Which orbitals give the best lower bound from a few operators: 7 electrons in 5 orbitals of VF₂O₂²⁻ with its V–O5 bond stretched to 3.05 Å

VF₂O₂²⁻, tetrahedral at the metal, with its V–O5 bond stretched from 1.66 to 3.05 Å. We keep 7 electrons in 5 localized ROHF/def2-SVP orbitals of the doublet, and freeze the other 52. Filled in the mean field: 1 = p(O5), 2 = p(O4), 3 = σ(V–O5). Half filled: 4 = d(V). Empty: 5 = σ*(V–O5).

Let a_p and b_p remove an up and a down electron from orbital p, and E_pq = a_p†a_q + b_p†b_q. Then H = Σ h_pq E_pq + ½ Σ (pq|rs) (E_pq E_rs − δ_qr E_ps) is defined by these rounded integrals, with h_pq = h_qp and (pq|rs) = (qp|rs) = (rs|pq). Any others are set to zero. That can drop small repulsion integrals, apart from their mean field, which we add to h. With that and the rounding, this H is only a model of the active space. Energies are in millihartree.
h11 = −1972, h22 = −1777, h33 = −1849, h44 = −1928, h55 = −1852, h12 = 3, h13 = −5, h14 = −2, h23 = −43, h24 = −64, h25 = −81, h34 = 42, h35 = 140, h45 = 40
(11|11) = 760, (11|22) = 152, (11|33) = 352, (11|44) = 177, (11|55) = 485, (22|22) = 613, (22|33) = 241, (22|44) = 320, (22|55) = 240, (33|33) = 383, (33|44) = 402, (33|55) = 371, (44|44) = 759, (44|55) = 326, (55|55) = 445
(13|13) = 12, (15|15) = 23, (23|23) = 16, (24|24) = 9, (25|25) = 33, (34|34) = 19, (35|35) = 153, (45|45) = 14
(11|14) = 5, (11|23) = −50, (11|24) = −5, (11|25) = 57, (11|34) = 34, (11|35) = −208, (11|45) = −46, (22|13) = 3, (22|23) = 48, (22|24) = −16, (22|25) = −84, (22|34) = −18, (22|35) = 49, (22|45) = 20, (33|23) = −4, (33|24) = 16, (33|25) = 33, (33|34) = −10, (33|35) = −2, (33|45) = −8, (44|14) = −3, (44|23) = 43, (44|24) = 49, (44|25) = 27, (44|34) = −60, (44|35) = 155, (44|45) = 31, (55|14) = 2, (55|23) = −16, (55|24) = 6, (55|25) = 41, (55|34) = 9, (55|35) = −96, (55|45) = −23
(12|13) = −3, (12|15) = 4, (13|14) = 3, (13|15) = −16, (14|15) = −3, (14|35) = −3, (23|24) = 2, (23|25) = −9, (23|34) = −9, (23|35) = 37, (23|45) = 8, (24|25) = 9, (24|34) = −3, (24|35) = 16, (24|45) = 5, (25|34) = 2, (25|35) = −16, (25|45) = −7, (34|35) = −32, (34|45) = 2, (35|45) = 29

E₀ is the lowest energy of this finite-basis H for 7 electrons with total spin 1/2. ⟨H⟩ is linear in the moments γ_pq = ⟨E_pq⟩ and Γ(pq|rs) = ⟨E_pq E_rs⟩ − δ_qr γ_ps, the spin-free one- and two-electron reduced density matrices (RDMs). As H is real, we can take the state to be real, with γ_pq = γ_qp and Γ(pq|rs) = Γ(rs|pq) = Γ(qp|sr). Minimizing ⟨H⟩ over all values of the moments that meet a chosen set of necessary conditions is a semidefinite program, and gives a lower bound (the variational 2-RDM method, or bootstrap).

Our operators are the excitations E_pq, the triplet excitations M_pq = √6 b_p†a_q, the singlet pairs S_pq = b_q a_p + b_p a_q, the triplet pairs T_pq = √6 a_q a_p, the hole pairs S† and T†, and c_p = √2 a_p and c†. The square roots only clear fractions. Averaging a state over all directions of its spin leaves γ and Γ unchanged, so we always do so, for trial states too. Then γ and Γ determine the averages of our operators' products. Normal ordering gives
⟨E_pq†E_rs⟩ = δ_pr γ_qs + Γ(qp|rs)
⟨S_pq†S_rs⟩ = Γ(pr|qs) + Γ(ps|qr)
⟨T_pq†T_rs⟩ = Γ(pr|qs) − Γ(ps|qr)
For holes, add 2δ_pq w_rs + 2δ_rs w_pq − δ_ps w_rq − δ_rq w_ps to each Γ(pq|rs), where w = δ − γ.

The N-representability conditions that we impose are:
- Sum rules, two for the number of electrons and one for the total spin: Σ γ_pp = 7, Σ_r Γ(pq|rr) = 6γ_pq and Σ Γ(pq|qp) = −12.
- Box bounds: 0 ≤ γ_pp ≤ 2, 0 ≤ Γ(pp|qq) ≤ 4, and any other γ is within ±1 and Γ within ±2.
- ⟨A†A⟩ ≥ 0 for each single operator A above.
- The square O†O has ⟨O†O⟩ ≥ 0 for every real combination O of the operators in a chosen basis, so that their moment matrix ⟨A†B⟩ is positive semidefinite. It has a block for each type of operator, and the constant 1 counts as type E. Complete blocks give the P (S, T), Q (S†, T†) and G (E, M) conditions.

This H is small enough to diagonalize, so we do that first. To make a trial state, we take the main kets of the exact lowest state, and optimize and round their amplitudes. This trial state, which we don't normalize, gives an upper bound. In its kets, pq creates the singlet pair a_p†b_q† + a_q†b_p†, pp creates a_p†b_p†, and a lone p creates a_p†.
ψ = 50|11 22 33 4⟩ − 20|11 22 55 4⟩ − 7|11 22 35 4⟩ − 6|11 22 44 5⟩ + 5|11 22 55 3⟩ − 4|11 22 34 5⟩ − 4|11 23 55 4⟩ − 2|11 33 55 4⟩ + |11 35 44 2⟩ + |22 33 44 1⟩ − |22 35 44 1⟩
Its energy is U ≈ −6746.773. The orbitals hold 2.00, 1.99, 1.67, 1.01 and 0.34 electrons, each rounded separately. By the gap we mean U minus the lower bound, and by a gain or loss a rise or fall of the lower bound. We also solve with complete blocks beforehand, and use that bound and E₀ to judge our progress and decide when to stop.

We start with these operators in the basis:
Complete blocks: M
The bound is then −8432.

A complete block is the same condition in any orbitals, but a few operators are not, and nor are the box bounds. We add up to 17 operators in these orbitals, and then start again in atom-centred orbitals that span the same space. To set that budget, we made a first run in each set of orbitals, not shown here. Each could go past 12 operators while its gap was still large, but had to stop once it had 24 or more. They added 24 and 17 respectively, and the first was cut off with its gap still large. We took the smallest number, but at least 12. At each step we look for single operators or small groups that would rule out the current minimizer, and shortlist them, mainly by cheap estimates that use ψ. We try each candidate by solving again, and keep the one that raises the bound most per operator. Those that we show or work through are picked afterwards: the winner, and a sample that favours large gains and violations. Choices are made before rounding, and ties or very near ties are broken arbitrarily. Gains, losses and computed bounds follow from the rounded gaps, so a very small gain or loss shows as zero. Moments, matrix entries, weights and other diagnostics are each rounded from unrounded values, so they can disagree in the last digits, or show as zero when small. Numbers are computed in floating point unless they are called proved. Proved bounds are rounded outwards, and the windows between them come from the printed numbers. By the minimizer we mean the optimal moments, taken near their analytic centre if they aren't unique.

In tables, O combines the new operators, and perhaps some already in the basis, so that its square has a negative average at the minimizer.

Steps 1 to 7, showing only what we keep:
step | gap | add | O | ⟨O†O⟩ | in ψ | gain
1 | 1685 | T13†, T15† | T13† − T15† | −6.2 | <0.01 | 525
2 | 1160 | E11, E35, E44, E53 | E44 + 0.9 E35 + 0.9 E53 − 0.8 E11 | −6.8 | 1.1 | 360
3 | 800 | E32 | E32 − 0.8 E11 + 0.8 E44 | −2.5 | 0.89 | 135
4 | 665 | T14† | T13† + T14† | −3.6 | <0.01 | 106
5 | 559 | E22 | E22 + 0.9 E35 + 0.9 E53 − 0.8 E11 | −3.1 | 0.58 | 68
6 | 491 | E55 | E55 − 0.9 E44 − 0.7 E35 − 0.7 E53 | −1.7 | 0.91 | 57
7 | 434 | E34 | E34 + 0.9 E11 − 0.9 E44 − 0.6 E32 | −1.4 | 0.93 | 59

The dual solution is a certificate: it writes ⟨H⟩ as the bound plus nonnegative terms, such as weighted squares. A term's slack is its value in ψ, so the slacks add up to the gap and show where the bound, or ψ, falls short. In a tight certificate, an operator's square can therefore have a large weight only if the operator nearly annihilates ψ. A certificate's split into squares isn't unique, so squares that we quote in different places can come from different splits. If a square averages to −v at the minimizer, forcing it up to zero should raise the bound by about kv²/2, where k is its stiffness. A new operator often gains more than that, since it allows other squares too. One extra solve gives the stiffness of every square: 1/k = gᵀ(∇²Φ)⁻¹g, where g is the gradient of that average with respect to the independent moments, and Φ = −μ Σ log det is the interior-point solver's barrier, summed over the blocks and scalar inequalities, at the central path's point with μ = gap/200.

Step 8. The gap is 375. We try 31 candidates, and show 9.
Terms with most slack, taking at most one from each block: the square of M54 − 0.46 M35 + 0.43 M24 − 0.38 M44 + … with weight 25 has 89; the square of E11 − 0.84 E44 − 0.82 E35 − 0.72 E53 + … with weight 114 has 79.
(a) The minimizer has Γ(35|54) = −0.83 (0.01 in ψ; coefficient 58 in ⟨H⟩, counting every term with this moment), Γ(35|53) = −0.86 (−0.01 in ψ; coefficient 153 in ⟨H⟩), Γ(25|54) = 0.54 (−0.01 in ψ; coefficient −14 in ⟨H⟩), γ55 = 1.38, Γ(25|52) = −0.87, Γ(25|53) = 0.21 and Γ(45|54) = −0.66. For O = E35 + E45 − 0.7 E25,
⟨O†O⟩ = [γ55 + Γ(35|53)] + [γ55 + Γ(45|54)] + 0.49[γ55 + Γ(25|52)] + 2Γ(35|54) − 1.4Γ(25|53) − 1.4Γ(25|54) = 0.52 + 0.72 + 0.25 − 1.66 − 0.29 − 0.76 = −1.22, against 0.64 in ψ.
Adding E25 and E45 would give the enlarged matrix the lowest eigenvalue −1.6, whose eigenvector's square has stiffness 140, which suggests a gain of 179. They gain 175, and separately they gain 43 and 96.
(b) The minimizer has Γ(35|54) = −0.83 (0.01 in ψ; coefficient 58 in ⟨H⟩) and Γ(22|45) = −0.80 (−0.04 in ψ; coefficient 40 in ⟨H⟩). For A = E45, B = E11, C = E22 and D = E35,
⟨A†A⟩ = γ55 + Γ(45|54) = 0.72
⟨A†B⟩ = Γ(11|45) = 0.63, ⟨B†B⟩ = γ11 + Γ(11|11) = 2.22
⟨A†C⟩ = Γ(22|45) = −0.80, ⟨B†C⟩ = Γ(11|22) = 1.91, ⟨C†C⟩ = γ22 + Γ(22|22) = 2.28
⟨A†D⟩ = Γ(35|54) = −0.83, ⟨B†D⟩ = Γ(11|35) = 0.07, ⟨C†D⟩ = Γ(22|35) = −0.08, ⟨D†D⟩ = γ55 + Γ(35|53) = 0.52
So O = A − 0.7B + 0.7C + 0.7D has ⟨O†O⟩ = −2.0, against 0.38 in ψ.
Adding E45 would give eigenvalue −1.1 and stiffness 210, so we expect 127. It gains 96.
Gains from other candidates: the constant → 22; E12 → 3; E42 → 31; E51 → 2; S22† and S25† → 80; T12† → 36; T35† → 2.
We keep E45, which moves an electron from σ*(V–O5) to d(V). The new certificate has E45 in the square of E11 − 0.93 E44 − 0.81 E35 − 0.34 E45 + …, with weight 102, and its cross terms with E45 supply 56 of the coefficient 58 of Γ(35|54) in ⟨H⟩.

Step 9. The gap is 278.9. We try 30 candidates, and show 10.
Terms with most slack: the square of E44 − 0.98 E11 + 0.84 E35 + 0.78 E53 + … with weight 114 has 68; the square of M32 + 0.79 M24 + 0.61 M53 + 0.51 M55 + … with weight 11 has 53.
(a) The minimizer has Γ(22|22) = 0.92 (1.98 in ψ), Γ(22|25) = 0.43 (−0.01 in ψ; coefficient −168 in ⟨H⟩), γ55 = 1.33 (0.34 in ψ), γ22 = 1.46, γ25 = −0.02, Γ(22|55) = 1.93 and Γ(25|52) = −1.14. For O = S22† − S25†,
⟨O†O⟩ = [4 − 4γ22 + 2Γ(22|22)] + [2 − γ22 − γ55 + Γ(22|55) + Γ(25|52)] − 2[2Γ(22|25) − 2γ25] = 0.00 + 0.00 − 1.80 = −1.80, against 0.01 in ψ.
Adding S22† and S25† would give eigenvalue −0.89 and stiffness 300, so we expect 119. They gain 80.2.
(b) The minimizer has Γ(11|25) = −1.11 (−0.03 in ψ; coefficient 114 in ⟨H⟩), Γ(11|11) = 0.95 (2.00 in ψ), γ11 = 1.47, γ44 = 1.30, Γ(11|44) = 1.97, Γ(25|44) = 0.33 and Γ(44|44) = 0.60. For O = E25 + 0.7 E11 − 0.6 E44,
⟨O†O⟩ = [γ55 + Γ(25|52)] + 0.49[γ11 + Γ(11|11)] + 0.36[γ44 + Γ(44|44)] + 1.4Γ(11|25) − 1.2Γ(25|44) − 0.84Γ(11|44) = 0.19 + 1.19 + 0.68 − 1.55 − 0.40 − 1.65 = −1.54, against 0.64 in ψ.
Adding E25 would give eigenvalue −1.3 and stiffness 110, so we expect 93. It gains 79.3.
(c) For O = E52 + 0.8 E11 − 0.7 E44,
⟨O†O⟩ = [γ22 + Γ(25|52)] + 0.64[γ11 + Γ(11|11)] + 0.49[γ44 + Γ(44|44)] + 1.6Γ(11|25) − 1.4Γ(25|44) − 1.12Γ(11|44) = 0.32 + 1.55 + 0.93 − 1.78 − 0.46 − 2.21 = −1.65, against 2.5 in ψ.
Adding E52 would give eigenvalue −1.2 and stiffness 96, so we expect 69. It gains 63.5.
Gains from other candidates: E12 → 5.4; E24 → 39.3; E33 → 25.8; E43 → 7.3; T12† → 33.9; T25† → 3.7; T35† → 5.3.
We keep E25, which moves an electron from σ*(V–O5) to p(O4). Since E25 puts an electron into the nearly full p(O4), it nearly annihilates ψ, and its square averages to only 0.013 there. The new certificate has E25 in the square of E22 − 0.92 E25 − 0.84 E11 + 0.63 E53 + …, with weight 46, and its cross terms with E25 supply 71 of the coefficient 114 of Γ(11|25) in ⟨H⟩.

Step 10. The gap is 199.6. We try 30 candidates, and show 14.
Slack in each block or other part of the certificate, leaving out any that rounds to zero: single operators 5, E 60, M 135.
(a) The minimizer has Γ(35|53) = −0.86 (−0.01 in ψ; coefficient 153 in ⟨H⟩), Γ(24|35) = −0.62 (−0.03 in ψ; coefficient 32 in ⟨H⟩), Γ(24|53) = −0.48 (0.01 in ψ; coefficient 32 in ⟨H⟩), γ33 = 1.52, γ44 = 1.20, γ55 = 1.22, Γ(24|42) = −0.97 and Γ(35|35) = −0.41. For O = E24 + 0.8 E35 + 0.7 E53,
⟨O†O⟩ = [γ44 + Γ(24|42)] + 0.64[γ55 + Γ(35|53)] + 0.49[γ33 + Γ(35|53)] + 1.6Γ(24|53) + 1.4Γ(24|35) + 1.12Γ(35|35) = 0.23 + 0.23 + 0.32 − 0.77 − 0.87 − 0.46 = −1.32, against 0.28 in ψ.
Adding E24 would give eigenvalue −0.90 and stiffness 63, so we expect 26. It gains 42.6.
(b) The minimizer has Γ(24|44) = −0.35 (0.00 in ψ; coefficient 98 in ⟨H⟩), γ24 = 0.12 (0.01 in ψ; coefficient −128 in ⟨H⟩), γ22 = 1.62, Γ(22|44) = 1.94 and Γ(44|44) = 0.43. For O = S44† + 0.9 S24†,
⟨O†O⟩ = [4 − 4γ44 + 2Γ(44|44)] + 0.81[2 − γ22 − γ44 + Γ(22|44) + Γ(24|42)] + 1.8[2Γ(24|44) − 2γ24] = 0.06 + 0.12 − 1.69 = −1.51, against 0.01 in ψ.
Adding S24† and S44† would give eigenvalue −0.84 and stiffness 87, so we expect 31. They gain 21.4.
Gains from other candidates: E12 → 1.6; E21 → 1.1; E24 and E42 → 49.9; E33 → 25.6; E41 → 3.2; E42 → 38.5; E43 → 8.6; E51 → 2.1; S22† and S25† → 48.6; T12† → 3.5; T24† → 0.5; T34† → 2.3.
We keep E24, which moves an electron from d(V) to p(O4). Since E24 puts an electron into the nearly full p(O4), it nearly annihilates ψ, and its square averages to only 0.0072 there. The new certificate has E24 in the square of E44 − 0.42 E11 + 0.38 E24 + 0.25 E53 + …, with weight 95, and its cross terms with E24 supply 18 of the coefficient 32 of Γ(24|35) in ⟨H⟩.

Step 11. The gap is 157.0. We try 29 candidates, and show 8.
The off-diagonal moments that lower the minimizer's energy most, relative to ψ, are Γ(35|53) = −0.80 (−0.01 in ψ; coefficient 153 in ⟨H⟩), Γ(22|25) = 0.35 (−0.01 in ψ; coefficient −168 in ⟨H⟩) and Γ(35|44) = −0.25 (−0.10 in ψ; coefficient 310 in ⟨H⟩).
add | lowest eigenvector of the enlarged matrix | eigenvalue −v | eigenvector's square in ψ | k | kv²/2 | gain
1 | 0.4 E22 − 0.4 E35 − 0.3 E25 − 0.7 + … | −0.10 | 0.054 | 1700 | 8.5 | 22.5
E21 | 0.6 E34 − 0.5 E21 + 0.4 E24 + 0.3 E45 + … | −0.23 | 0.11 | 20 | 0.5 | 0.8
E33 | 0.6 E33 − 0.4 E22 − 0.4 E45 + 0.4 E35 + … | −0.61 | 0.21 | 78 | 15 | 22.5
E42 | 0.5 E44 + 0.4 E24 + 0.4 E25 + 0.4 E42 + … | −0.15 | 0.31 | 410 | 4.6 | 7.3
S13†, S15† | 0.8 S15† − 0.7 S13† | −0.62 | <0.001 | 260 | 50 | 21.7
S22†, S25† | 0.7 S22† − 0.7 S25† | −0.60 | 0.003 | 230 | 41 | 36.0
T24† | 0.7 T24† − 0.5 T13† − 0.4 T15† + … | −0.70 | 0.014 | 3.7 | 0.9 | 0.5
T34† | 0.7 T34† + 0.5 T13† + 0.5 T15† + 0.03 T14† | −0.87 | 0.26 | 2.9 | 1.1 | 0.6
We keep the constant.

Step 12. The gap is 134.5. We try 27 candidates, and show 9.
Slack by part: single operators 1, E 51, M 83.
add | eigenvector | −v | in ψ | k | kv²/2 | gain
E21 | 0.6 E21 − 0.5 E34 − 0.4 E24 − 0.3 E25 + … | −0.24 | 0.082 | 24 | 0.7 | 1.3
E31 | 0.6 E34 + 0.6 E31 + 0.4 E45 + 0.2 E25 + … | −0.13 | 0.25 | 11 | 0.1 | 0.2
E43 | 0.6 E43 + 0.5 E34 + 0.5 E45 − 0.2 E44 + … | −0.52 | 0.32 | 47 | 6.4 | 9.2
E52 | 0.6 E25 − 0.5 E22 + 0.3 E52 + 0.3 E11 + … | −0.12 | 0.18 | 670 | 4.8 | 11.3
E54 | 0.5 E54 + 0.5 E34 + 0.5 E45 + 0.2 E24 + … | −0.37 | 0.28 | 60 | 4.1 | 12.2
S13†, S15† | 0.7 S15† − 0.7 S13† | −0.72 | <0.001 | 330 | 86 | 25.1
S34†, S44† | 0.7 S44† − 0.7 S34† | −0.42 | 0.019 | 130 | 11 | 7.5
T35† | 0.7 T35† + 0.6 T14† − 0.4 T13† − 0.2 T15† | −0.66 | 0.020 | 2.9 | 0.6 | 0.4
T45† | 0.8 T14† + 0.6 T45† + 0.2 T15† − 0.03 T13† | −0.73 | 0.93 | 3.2 | 0.9 | 0.9
We keep S13† and S15†. The new certificate has S15† in the square of S15† − 0.81 S13†, with weight 26, and its cross terms with S15† supply 42 of the coefficient 280 of γ35 in ⟨H⟩.

With 17 operators added, the bound is −6856.2 and the gap is 109.4.

The sum-of-squares certificate for the conditions that we chose, rounded to rational numbers and verified in exact arithmetic, proves E₀ ≥ −6856.3. These are some of its main squares:
weight | operator | slack
198 | E22 − 0.47 E25 + 0.22 E32 − 1.7 + … | 4
129 | E44 − 0.81 E11 + 0.66 E35 + 0.49 E53 + … | 31
40 | E35 − 0.95 E11 − 0.69 E55 + 2.41 + … | 8
To see why E44 and E11 go together, note that E44|11 22 33 4⟩ = 0.5 E11|11 22 33 4⟩. So this ket of ψ is annihilated by E44 − 0.5 E11. Its square averages to 0.023 in ψ, against 1.0 for E44 alone.

With the trial state, we have proved −6856.3 ≤ E₀ ≤ −6746.7, a window of 109.6. Our earlier diagonalization gave E₀ ≈ −6748.6, so the lower bound is off by 107.7 and the upper by 1.9.

Now take atom-centred orbitals. In terms of the first set of orbitals χ, they are:
1 = p(O5) ≈ χ1
2 = p(O4) ≈ 0.97χ2 − 0.11χ4 − 0.22χ5
3 = sd(V→O5) ≈ 0.11χ2 + 0.79χ3 + 0.60χ5
4 = p(O5→V) ≈ −0.17χ2 + 0.61χ3 + 0.14χ4 − 0.76χ5
5 = d(V) ≈ 0.14χ2 + 0.98χ4 + 0.11χ5
The integrals are rounded afresh, so E₀ may change a little:
h11 = −1971, h22 = −1735, h33 = −1742, h44 = −1991, h55 = −1939, h12 = 1, h13 = −3, h14 = −4, h15 = 4, h23 = −94, h24 = −12, h25 = −55, h34 = −9, h35 = 53, h45 = 10
(11|11) = 760, (11|22) = 143, (11|33) = 199, (11|44) = 654, (11|55) = 170, (22|22) = 655, (22|33) = 279, (22|44) = 159, (22|55) = 308, (33|33) = 472, (33|44) = 221, (33|55) = 541, (44|44) = 697, (44|55) = 191, (55|55) = 779
(14|14) = 36, (23|23) = 8, (24|24) = 3, (25|25) = 2, (34|34) = 8, (35|35) = 20
(11|12) = 2, (11|15) = −2, (11|23) = −13, (11|24) = 16, (11|34) = −16, (11|45) = −8, (22|13) = 2, (22|14) = 2, (22|23) = 24, (22|24) = 17, (22|25) = 14, (22|34) = −5, (22|35) = −2, (33|15) = 2, (33|23) = 18, (33|24) = −8, (33|25) = −2, (33|35) = −19, (33|45) = 4, (44|15) = −2, (44|23) = −13, (44|24) = 17, (44|34) = −15, (44|45) = −9, (55|15) = 4, (55|23) = 27, (55|24) = −9, (55|25) = −8, (55|34) = −12, (55|35) = −29, (55|45) = 7
(13|14) = −2, (23|34) = −5, (23|35) = −2, (24|34) = −2, (25|35) = 2, (35|45) = −2

As before, we first diagonalize H, solve with complete blocks, and make a trial state:
ψ = 50|11 22 34 5⟩ + 22|11 22 33 5⟩ + 14|11 22 44 5⟩ − 13|11 24 33 5⟩ + 10|11 22 55 4⟩ − 9|11 34 55 2⟩ + 7|11 22 33 4⟩ + 6|11 22 35 4⟩ + 6|11 23 44 5⟩ + 5|22 44 55 1⟩ + 3|11 22 55 3⟩ − 3|11 33 55 2⟩ − 2|11 22 44 3⟩ − 2|11 44 55 2⟩ + 2|22 34 55 1⟩ − 2|22 35 44 1⟩ + |23 44 55 1⟩
Its energy is U ≈ −6746.479. The orbitals hold 1.99, 1.90, 1.09, 0.97 and 1.04 electrons, each rounded separately.

With the same starting basis, the bound is −7163.

Step 1. The gap is 417. We try 24 candidates, and show 6.
Terms with most slack: the square of T35† with weight 128 has 177; the square of S44† with weight 126 has 43; the square of S35† with weight 134 has 38.
Off the diagonal, the energy is lowered most by Γ(23|55) = −0.48 (0.27 in ψ; coefficient 54 in ⟨H⟩), Γ(35|55) = 0.41 (−0.06 in ψ; coefficient −58 in ⟨H⟩) and Γ(14|14) = −0.63 (0.00 in ψ; coefficient 36 in ⟨H⟩).
Gains from some candidates: E11, E23 and E55 → 17; E11, E24 and E55 → 15; S11† and S44† → 23; S23† and S55† → 4; S33†, S35† and S55† → 32; T25† and T35† → 16.
A larger group can help where its members can't. So when progress is slow, we may also add many of a block's operators at once, and repeatedly drop those that the certificate needs least. Of the groups along the way that are small enough for one step (never over 14) and keep over 15% of the gain that the pruning starts with, we take the one that gains most per operator. Blocks that are hardly violated or lack fewer than four operators are left out. A dash means that the operators added gain too little to be worth pruning, or that pruning left no such group.
block | lowest eigenvalue if complete | missing operators | gain from all | group left by pruning | its gain | per operator
E | −1.9 | 26 | 371 | 1, E22, E33, E55 | 228 | 57
S | −1.1 | 15 | 20 | – | – | –
S† | −1.7 | 15 | 92 | S22†, S33†, S34†, S35†, S44†, S55† | 43 | 7.2
T† | −1.2 | 10 | 41 | T25†, T35† | 16 | 8.0
We keep the constant, E22, E33 and E55.

Step 2. The gap is 189.2. We try 28 candidates, and show 11.
Slack by part: single operators 13, E 52, M 124.
Terms with most slack: the square of E55 + 0.83 E33 + 0.66 E22 − 3.35 with weight 458 has 52; the square of M55 + 0.95 M53 − 0.74 M52 − 0.73 M54 + … with weight 9.2 has 41.
(a) The minimizer has Γ(23|55) = −0.54 (0.27 in ψ; coefficient 54 in ⟨H⟩). For A = E23, B = E55 and C = E22,
⟨A†A⟩ = γ33 + Γ(23|32) = 0.23
⟨A†B⟩ = Γ(23|55) = −0.54, ⟨B†B⟩ = γ55 + Γ(55|55) = 1.59
⟨A†C⟩ = γ23 + Γ(22|23) = 0.32, ⟨B†C⟩ = Γ(22|55) = 2.15, ⟨C†C⟩ = γ22 + Γ(22|22) = 3.30
So O = A + 0.9B − 0.6C has ⟨O†O⟩ = −1.0, against 0.13 in ψ.
Adding E23 would give eigenvalue −0.48 and stiffness 120, so we expect 14. It gains 45.1.
(b) The minimizer has Γ(23|55) = −0.54 (0.27 in ψ; coefficient 54 in ⟨H⟩) and Γ(25|53) = 0.64 (−0.12 in ψ; coefficient 4 in ⟨H⟩). For A = T25† and B = T35†,
⟨A†A⟩ = 6 − 3γ22 − 3γ55 + Γ(22|55) − Γ(25|52) = 0.36
⟨A†B⟩ = −3γ23 + Γ(23|55) − Γ(25|53) = −1.81, ⟨B†B⟩ = 6 − 3γ33 − 3γ55 + Γ(33|55) − Γ(35|53) = 0.85
So O = A + 0.9B has ⟨O†O⟩ = −2.2, against 0.56 in ψ.
Adding T25† and T35† would give eigenvalue −1.2 and stiffness 22, so we expect 16. They gain 13.1.
(c) The minimizer has Γ(35|55) = 0.31 (−0.06 in ψ; coefficient −58 in ⟨H⟩) and Γ(22|35) = −0.67 (−0.23 in ψ; coefficient −4 in ⟨H⟩). For A = E53, B = E55 and C = E22,
⟨A†A⟩ = γ33 + Γ(35|53) = 0.38
⟨A†B⟩ = γ35 + Γ(35|55) = 0.18, ⟨B†B⟩ = γ55 + Γ(55|55) = 1.59
⟨A†C⟩ = Γ(22|35) = −0.67, ⟨B†C⟩ = Γ(22|55) = 2.15, ⟨C†C⟩ = γ22 + Γ(22|22) = 3.30
So O = A − B + 0.8C has ⟨O†O⟩ = −0.79, against 0.74 in ψ.
Adding E53 would give eigenvalue −0.36 and stiffness 100, so we expect 6.5. It gains 12.0.
Gains from other candidates: E11 and E23 → 45.1; E23 and E24 → 54.3; E24 → 19.9; E25 → 2.2; E32 → 35.1; E35 → 14.1; E52 → 1.1; S11† and S44† → 13.0.
We keep E23, which moves an electron from sd(V→O5) to p(O4).

Step 3. The gap is 144.1. We try 28 candidates, and show 6.
Off the diagonal, the energy is lowered most by γ35 = −0.27 (−0.11 in ψ; coefficient 106 in ⟨H⟩), Γ(14|14) = −0.40 (0.00 in ψ; coefficient 36 in ⟨H⟩) and Γ(35|55) = 0.19 (−0.06 in ψ; coefficient −58 in ⟨H⟩).
add | eigenvector | −v | in ψ | k | kv²/2 | gain
E24 | 0.7 E24 − 0.4 E55 + 0.3 E22 − 0.3 E33 + … | −0.31 | 0.10 | 150 | 7.2 | 9.2
E32 | 0.6 E23 − 0.6 E55 + 0.4 E22 + 0.3 E32 + … | −0.055 | 0.068 | 670 | 1.0 | 2.1
E35 | 0.6 E35 − 0.6 E55 + 0.4 E22 + 0.1 + … | −0.32 | 0.16 | 110 | 5.6 | 14.9
E42 | 0.6 E55 − 0.4 E42 + 0.3 E33 − 0.5 + … | −0.093 | 0.28 | 290 | 1.3 | 13.9
S11†, S44† | 0.7 S11† + 0.7 S44† | −0.80 | 0.17 | 96 | 31 | 12.4
S35†, S55† | 0.7 S35† − 0.7 S55† | −0.92 | 0.062 | 58 | 25 | 16.7
We keep E35, which moves an electron from d(V) to sd(V→O5). The new certificate has E35 in the square of E55 + 0.75 E33 − 0.11 E35 + 0.022 E23 − 3.05 + …, with weight 278, and its cross terms with E35 supply −1.3 of the coefficient −4 of Γ(23|53) in ⟨H⟩.

Step 4. The gap is 129.2. We try 26 candidates, and show 9.
Slack by part: single operators 3, E 53, M 73.
Terms with most slack: the square of E55 + 0.86 E33 + 0.68 E22 − 3.47 + … with weight 452 has 52; the square of M41 + 0.49 M31 − 0.46 M21 − 0.44 M14 + … with weight 13 has 25.
(a) The minimizer has Γ(34|43) = −0.40 (0.68 in ψ; coefficient 8 in ⟨H⟩), Γ(23|34) = 0.06 (0.29 in ψ; coefficient −10 in ⟨H⟩), Γ(33|34) = 0.20 (0.39 in ψ; coefficient 0 in ⟨H⟩), γ23 = 0.26, γ33 = 1.083, γ34 = 0.60, Γ(23|32) = −0.95, Γ(23|33) = 0.18 and Γ(33|33) = 0.42. For O = E23 + E43 + 0.9 E33 − 1.7,
⟨O†O⟩ = [γ33 + Γ(23|32)] + [γ33 + Γ(34|43)] + 0.81[γ33 + Γ(33|33)] + 2.89 + 2Γ(23|34) + 1.8Γ(23|33) − 3.4γ23 + 1.8Γ(33|34) − 3.4γ34 − 3.06γ33 = 4.92 (diagonal) − 5.43 (cross terms) = −0.51, against 1.2 in ψ.
Adding E43 would give eigenvalue −0.12 and stiffness 130, so we expect 0.9. It gains 14.4.
(b) The minimizer has Γ(11|11) = 1.04 (1.99 in ψ), Γ(14|14) = −0.37 (0.00 in ψ; coefficient 36 in ⟨H⟩), γ44 = 1.31 (0.97 in ψ), γ11 = 1.52 and Γ(44|44) = 0.62. For O = S11† + S44†,
⟨O†O⟩ = [4 − 4γ11 + 2Γ(11|11)] + [4 − 4γ44 + 2Γ(44|44)] + 4Γ(14|14) = 0.00 + 0.00 − 1.48 = −1.48, against 0.34 in ψ.
Adding S11† and S44† would give eigenvalue −0.75 and stiffness 100, so we expect 28. They gain 11.8.
Gains from other candidates: E11, E24 and E43 → 22.4; E25 → 4.3; E42 → 13.6; E45 → 5.8; E53 → 1.5; E54 → 3.9; T12† and T14† → 4.5.
We keep E43, which moves an electron from sd(V→O5) to p(O5→V).

Steps 5 to 11, showing only what we keep:
step | gap | add | O | ⟨O†O⟩ | in ψ | gain
5 | 114.8 | E34 | E55 − 0.6 E43 − 0.5 E34 − 0.6 | −0.11 | 0.78 | 17.6
6 | 97.2 | E42 | E55 + 0.7 E33 − 0.7 E42 − 2 | −0.27 | 0.68 | 16.4
7 | 80.8 | E45 | E45 + 0.8 E33 + 0.5 E35 − 0.4 E22 | −0.53 | 0.69 | 13.2
8 | 67.6 | S11†, S44† | S11† + S44† | −1.8 | 0.34 | 14.2
9 | 53.4 | E25 | E25 + 0.6 E35 | −0.21 | 0.055 | 5.2
10 | 48.2 | E51 | E55 + 0.6 E33 + 0.5 E51 − 1.8 | −0.17 | 0.31 | 4.0
11 | 44.2 | S33†, S35†, S55† | S55† + 0.8 S33† − 0.6 S35† | −1.4 | 0.10 | 11.9

With 17 operators added, the bound is −6778.8 and the gap is 32.3.

The sum-of-squares certificate for the conditions that we chose, rounded to rational numbers and verified in exact arithmetic, proves E₀ ≥ −6778.8. These are some of its main squares:
weight | operator | slack
435 | E55 + 0.87 E33 + 0.75 E22 − 3.58 + … | 9.4
35 | M25 + 0.2 M55 + 0.16 M35 + 0.15 M23 + … | 1.1
29 | M23 + 0.2 M33 + 0.17 M53 − 0.16 M22 + … | 0.5
Note that M25|11 34 55 2⟩ = M55|11 22 34 5⟩. These kets have amplitudes −9 and 50 in ψ, so they cancel in M25 + 0.18 M55. Its square averages to 0.11 in ψ, against 0.19 for M25 alone.

With the trial state, we have proved −6778.8 ≤ E₀ ≤ −6746.4, a window of 32.4. Our earlier diagonalization gave E₀ ≈ −6748.4, so the lower bound is off by 30.4 and the upper by 2.0.

Each set of orbitals has its own trial state, and complete blocks would leave them gaps of 14.47 and 14.75. So to compare them, we give how far each gap is above that:
operators added, at most | localized orbitals | atom-centred orbitals
0 | 1671 | 402
3 | 1146 | 402
7 | 651 | 100.0
10 | 420 | 52.8
14 | 142.5 | 29.4
17 | 94.9 | 17.5